A one-dimensional cluster A₂B with contact forces

The real line holds two bosons A of mass 2 and one particle B of mass 3. H = Σpᵢ²/2mᵢ + Σgᵢⱼδ(xᵢ − xⱼ) over three pairs (ħ = 1), where g(AA) = −2 and g(AB) = −1. Is A₂B stable, and where is the bottom E of its spectrum?

Decimal bounds, including those on the margin of stability, are rounded outwards (lower ones down, upper ones up). Percentages come from the printed bounds.

A pair of reduced mass μ has the cusp exp(−κ|x|), with κ = −μg: κ(AA) = 2 × 1 = 2 and κ(AB) = 1 × 6/5 = 6/5. So A₂ is bound at −½ × 2 × 2 = −2 and AB is bound at −½ × 6/5 × 1 = −3/5.

Hall–Post: the internal kinetic energy is the sum of the pairs' relative ones with weights (mᵢ + mⱼ)/7, and each weight divides that pair's energy. That gives E ≥ −2/(4/7) − 2 × (3/5)/(5/7) = −259/50 = −5.1800.

Barta: E is at least the least Hψ/ψ of any positive ψ. The product ψ of the three cusps cancels every δ, and decays in each gap at the rate a = Σκ of the pairs spanning it. With vᵢ = −∂ᵢ ln ψ/mᵢ, the two orderings up to reflection have
ordering | a | v | Hψ/ψ = −Σ½mv² | probability
AAB | 16/5, 12/5 | −8/5, 2/5, 4/5 | −64/25 − 4/25 − 24/25 = −92/25 | 8/11
ABA | 16/5, 16/5 | −8/5, 0, 8/5 | −64/25 − 64/25 = −128/25 | 3/11
The least value, in ABA, proves E ≥ −128/25 = −5.1200. The probabilities go as 1/Πa, halved for ABA with no separate mirror image, and averaging gives E ≤ −224/55 ≤ −4.0727.

The v need not be a gradient. Squaring ∂ᵢ + mᵢvᵢ proves E ≥ −max Σ½mv² whenever the separation speeds of two neighbours, before and after their exchange, add up to at least −2g: 4 for AA and 2 for AB. The optimum rounds to this, with v reversed and negated in mirror images.
ordering | v | Σ½mv²
AAB | −1.67, 0.33, 0.9 | 4.1128
ABA | −1.43, 0, 1.43 | 4.0898
In AAB, for instance, AA has 2 × 2 = 4 and AB has 0.57 + 1.43 = 2 with ABA. Hence E ≥ −4.1128.

For an upper bound, let the rate in a gap depend freely on the two groups that it separates: a = 3.2 for A–AB and 2.6 for B–A₂.
ordering | probability | v | Σ½mv² | contacts Σga
AAB | 0.7111 | −1.6, 0.3, 13/15 | 3.777 | −6.4 − 2.6 = −9
ABA | 0.2889 | −1.6, 0, 1.6 | 5.120 | −3.2 − 3.2 = −6.4
The unrounded entries give E ≤ −4.0841, and sums of 3, 8 and 24 such functions, with identical particles told apart and then symmetrized, give −4.0872, −4.0926 and −4.0933 (0.39 s).

Against E ≤ −4.0933, relative gaps are 27% for Hall–Post, 25% for Barta and 0.30% for the unrounded v, whose bound is −4.1055 (4 ms). Uncertified, the optimum's multipliers (and the trial state) give probability 0.681 (0.698) to AAB and 0.319 (0.302) to ABA, while ⟨δ⟩ is 2.28 (2.26) for AA and 1.83 (1.83) for AB.

Thresholds are −2 for B + A₂ and −3/5 for A + AB. So A₂B is stable, by at least 2.0933 and at most 2.1055, against B + A₂.